Three-index conditions on a few orbitals: GaH₂, (5e, 6o)

The model geometry is C2v, with these bond lengths in Å: each Ga–H 1.60. Angle: H1–Ga–H2 120°. H is the Coulomb Hamiltonian of 5 electrons in the 6 natural orbitals of a ²A₁ CASSCF/def2-SVP solution, with 14 inner orbitals (7 a₁, 1 a₂, 3 b₁, 3 b₂) kept full. This finite model is defined by its integrals in double precision, and its lower bounds say nothing about the continuum.

Orbitals (C2v labels; main atomic weights):
1 (a₁): σ(Ga–H); Ga 4s 50%, H 1s 45%
2 (b₂): σ(Ga–H); H 1s 60%, Ga 4p 39%
3 (a₁): on Ga; Ga 4p 64%, Ga 4s 26%
4 (a₁): σ*(Ga–H); H 1s 44%, Ga 4p 30%
5 (b₂): σ*(Ga–H); Ga 4p 56%, H 1s 39%
6 (b₁): Ga 4pπ

The determinant Φ with occupations |221000⟩ and unpaired spins up lies at −1924.1083 hartree. E is H's lowest doublet eigenvalue, in millihartree (mEh) from there, and −E will be called the correlation energy. On which orbitals must T1 and T2′ be imposed to mend the DQG lower bound?

Energy bounds are rounded outwards (lower ones down, upper ones up). The gaps and percentages that follow come from the printed numbers.

⟨H⟩ is linear in the one- and two-electron density matrices (the moments), so its minimum under conditions that every state obeys is a lower bound, here certified in interval arithmetic. The minimizing moments are called the optimum. With annihilators a, occupations n = a†a and their total N, ⟨B†B⟩ ≥ 0 for any linear combination B of monomials aa (D), a†a† (Q) or a†a (G). For aaa (T1) or a†aa (T2), the three-electron terms cancel in ⟨B†B + BB†⟩ ≥ 0. T2′ is ⟨B†B + CC†⟩ ≥ 0, where C is of type a†aa and B adds single annihilators to it. With S_z = S = 1/2, the sum rules are ⟨X(N↑ − 3)⟩ = ⟨X(N↓ − 2)⟩ = ⟨XS₊⟩ = 0 for X = 1 or a†a.

Full CI (59 ²A₁ functions) gives a state Ψ with the leading weights |221000⟩ 0.967, |111110⟩ 0.0066, |201200⟩ 0.0049, |120002⟩ 0.0032, |202100⟩ 0.0028, |021002⟩ 0.0025 and occupations 1.974, 1.968, 0.999, 0.028, 0.019, 0.012. Ψ proves E ≤ −34.8325 and is numerically exact, so a lower bound's gap to that is its own slack. DQG gives E ≥ −37.79 in 0.2 s, a gap of 2.9575 mEh, or 8.5% of the correlation energy.

Restricted to k orbitals, T1 and T2′ are matrices with one row for each operator, or C(2k,3) + 2k C(2k,2) + 2k rows. The DQG optimum, with (uncertified) occupations 1.973, 1.962, 0.995, 0.031, 0.021, 0.019, violates them by over 10⁻⁵ on 5 of the 15 pairs, 18 of the 20 triples and 15 of the 15 quadruples of orbitals. An eigenvalue is the least value of a condition's mean square over B with coefficients of norm 1. Each line below adds the conditions on one of the most violated sets to DQG, or on all sets of a size at once, as separate matrices.
orbitals | rows | lowest eigenvalue | E ≥ | DQG gap closed
{2,6} | 32 | −0.0019 | −37.77 | 0.7%
{4,6} | 32 | −0.0013 | −37.77 | 0.7%
{1,3,6} | 116 | −0.0057 | −37.45 | 11%
{1,3,4} | 116 | −0.0028 | −37.61 | 6.1%
{3,4,6} | 116 | −0.0025 | −37.71 | 2.7%
{1,2,3,6} | 288 | −0.0088 | −37.06 | 25%
{1,3,4,6} | 288 | −0.0073 | −37.02 | 26%
{1,3,5,6} | 288 | −0.0063 | −37.40 | 13%
{1,2,3,4} | 288 | −0.0054 | −37.21 | 20%
all pairs | 480 | – | −37.72 | 2.4%
all triples | 2320 | – | −37.16 | 21%
all quadruples | 4320 | – | −36.100 | 57%

Now grow the best of those quadruples, 1 [σ(Ga–H)], 3 [on Ga], 4 [σ*(Ga–H)] and 6 [Ga 4pπ], by adding each time the orbital that exposes the lowest eigenvalue. The DQG optimum violates T1 on the set. Take B₁ = a₆↑a₄↓a₃↑ and B₂ = a₆↑a₄↑a₁↓ (braces are anticommutators).
rounded mean of | Ψ | DQG
{B₁†, B₁} = n₃↑n₄↓n₆↑ + (1−n₃↑)(1−n₄↓)(1−n₆↑) = 1 − n₃↑ − n₄↓ − n₆↑ + n₃↑n₄↓ + n₃↑n₆↑ + n₄↓n₆↑ | 0.0018 | 0.0010
{B₂†, B₂} = n₁↓n₄↑n₆↑ + (1−n₁↓)(1−n₄↑)(1−n₆↑) | 0.0044 | −0.0001
{B₁†, B₂} = [n₆↑ + (1−n₆↑)]a†₃↑a†₄↓a₄↑a₁↓ = a†₃↑a†₄↓a₄↑a₁↓ | −0.0003 | −0.0014
The last column's −0.0001 for B₂ is already impossible, and the cross term makes it worse. For B = B₁ + B₂, ⟨B†B + BB†⟩ = 0.0010 − 0.0001 − 2×0.0014 = −0.0019, against 0.0056 in Ψ.
The DQG optimum violates T2′ on the set. For B = a†₆↓a₆↑a₄↑, {B†, B} = n₄↑n₆↑(1−n₆↓) + (1−n₄↑)(1−n₆↑)n₆↓ = n₆↓ + n₄↑n₆↑ − n₄↑n₆↓ − n₆↑n₆↓ has the rounded mean 0.0000 in Ψ, but −0.0013 in that optimum. With 288 rows on {1,3,4,6} (0.4 s), E ≥ −37.02: 26% of the DQG gap is closed.

Adding orbital 2 or 5 would expose an eigenvalue of −0.0047 or −0.0033, so 2 [σ(Ga–H)] is next. The previous optimum violates T1 on the enlarged set. Take B₁ = a₄↑a₃↑a₂↑ and B₂ = a₄↑a₂↑a₁↑.
rounded mean of | Ψ | optimum
{B₁†, B₁} = n₂↑n₃↑n₄↑ + (1−n₂↑)(1−n₃↑)(1−n₄↑) = 1 − n₂↑ − n₃↑ − n₄↑ + n₂↑n₃↑ + n₂↑n₄↑ + n₃↑n₄↑ | 0.00422 | 0.00494
{B₂†, B₂} = n₁↑n₂↑n₄↑ + (1−n₁↑)(1−n₂↑)(1−n₄↑) | 0.00211 | 0.00174
{B₁†, B₂} = −[n₂↑n₄↑ − (1−n₂↑)(1−n₄↑)]a†₃↑a₁↑ = (1 − n₂↑ − n₄↑)a†₃↑a₁↑ | −0.00257 | −0.00338
In the last column the cross term's size exceeds the Cauchy–Schwarz limit √(0.00494×0.00174) = 0.00293. For B = B₁ + 2B₂, ⟨B†B + BB†⟩ = 0.00494 + 4×0.00174 − 4×0.00338 = −0.00162, against 0.00238 in Ψ.
The previous optimum violates T2′ on the enlarged set. For B = a†₆↓a₆↑a₂↑, {B†, B} = n₂↑n₆↑(1−n₆↓) + (1−n₂↑)(1−n₆↑)n₆↓ = n₆↓ + n₂↑n₆↑ − n₂↑n₆↓ − n₆↑n₆↓ has the rounded mean 0.0000 in Ψ, but −0.0007 in that optimum. With 580 rows on {1,2,3,4,6} (0.7 s), E ≥ −36.292: 51% of the DQG gap is closed.

Orbital 5 [σ*(Ga–H)] comes last. The previous optimum violates T1 on the enlarged set. Take B₁ = a₄↑a₃↑a₁↑ and B₂ = a₅↑a₃↑a₂↑.
rounded mean of | Ψ | optimum
{B₁†, B₁} = n₁↑n₃↑n₄↑ + (1−n₁↑)(1−n₃↑)(1−n₄↑) = 1 − n₁↑ − n₃↑ − n₄↑ + n₁↑n₃↑ + n₁↑n₄↑ + n₃↑n₄↑ | 0.0092 | 0.0077
{B₂†, B₂} = n₂↑n₃↑n₅↑ + (1−n₂↑)(1−n₃↑)(1−n₅↑) | 0.0033 | 0.0019
{B₁†, B₂} = [n₃↑ + (1−n₃↑)]a†₁↑a†₄↑a₅↑a₂↑ = a†₁↑a†₄↑a₅↑a₂↑ | −0.0055 | −0.0048
In the last column the cross term's size exceeds the Cauchy–Schwarz limit √(0.0077×0.0019) = 0.0038. For B = B₁ + 2B₂, ⟨B†B + BB†⟩ = 0.0077 + 4×0.0019 − 4×0.0048 = −0.0039, against 0.0004 in Ψ.
The previous optimum violates T2′ on the enlarged set. Take B₁ = a†₂↓a₅↑a₄↑, B₂ = a†₃↓a₅↑a₂↑ and B₃ = a†₄↓a₅↑a₂↑.
rounded mean of | Ψ | optimum
{B₁†, B₁} = (1−n₂↓)n₄↑n₅↑ + n₂↓(1−n₄↑)(1−n₅↑) = n₂↓ − n₂↓n₄↑ − n₂↓n₅↑ + n₄↑n₅↑ | 0.97349 | 0.97558
{B₂†, B₂} = n₂↑(1−n₃↓)n₅↑ + (1−n₂↑)n₃↓(1−n₅↑) | 0.00663 | 0.00599
{B₃†, B₃} = n₂↑(1−n₄↓)n₅↑ + (1−n₂↑)n₄↓(1−n₅↑) | 0.00680 | 0.00508
{B₁†, B₂} = [n₅↑ + (1−n₅↑)]a†₃↓a†₄↑a₂↓a₂↑ = a†₃↓a†₄↑a₂↓a₂↑ | 0.05238 | 0.05457
{B₁†, B₃} = −[n₅↑ + (1−n₅↑)]a†₄↑a†₄↓a₂↓a₂↑ = −a†₄↑a†₄↓a₂↓a₂↑ | 0.06917 | 0.06840
{B₂†, B₃} = −[n₂↑n₅↑ − (1−n₂↑)(1−n₅↑)]a†₄↓a₃↓ = (1 − n₂↑ − n₅↑)a†₄↓a₃↓ | 0.00205 | 0.00210
For B = B₁ − 4B₂ − 9B₃, the last column gives ⟨B†B + BB†⟩ = 0.97558 + 16×0.00599 + 81×0.00508 − 8×0.05457 − 18×0.06840 + 72×0.00210 = −0.03366, against 0.11387 in Ψ. With 1,024 rows on {1,2,3,4,5,6} (1.9 s), E ≥ −34.8430: 99.6% of the DQG gap is closed, and 0.0105 mEh (0.030% of the correlation energy) is left.

Leaving one orbital out loses part of the full gain, from DQG to T1 and T2′ on all orbitals:
orbital | occupation in Ψ | E ≥ | share of the full gain lost
1 [σ(Ga–H)] | 1.974 | −37.03 | 74%
2 [σ(Ga–H)] | 1.968 | −36.471 | 55%
3 [on Ga] | 0.999 | −36.823 | 67%
4 [σ*(Ga–H)] | 0.028 | −36.544 | 58%
5 [σ*(Ga–H)] | 0.019 | −36.292 | 49%
6 [Ga 4pπ] | 0.012 | −34.9796 | 4.6%

So 5 of the 6 orbitals, with 57% of the rows, bring 51% of what all 6 gain.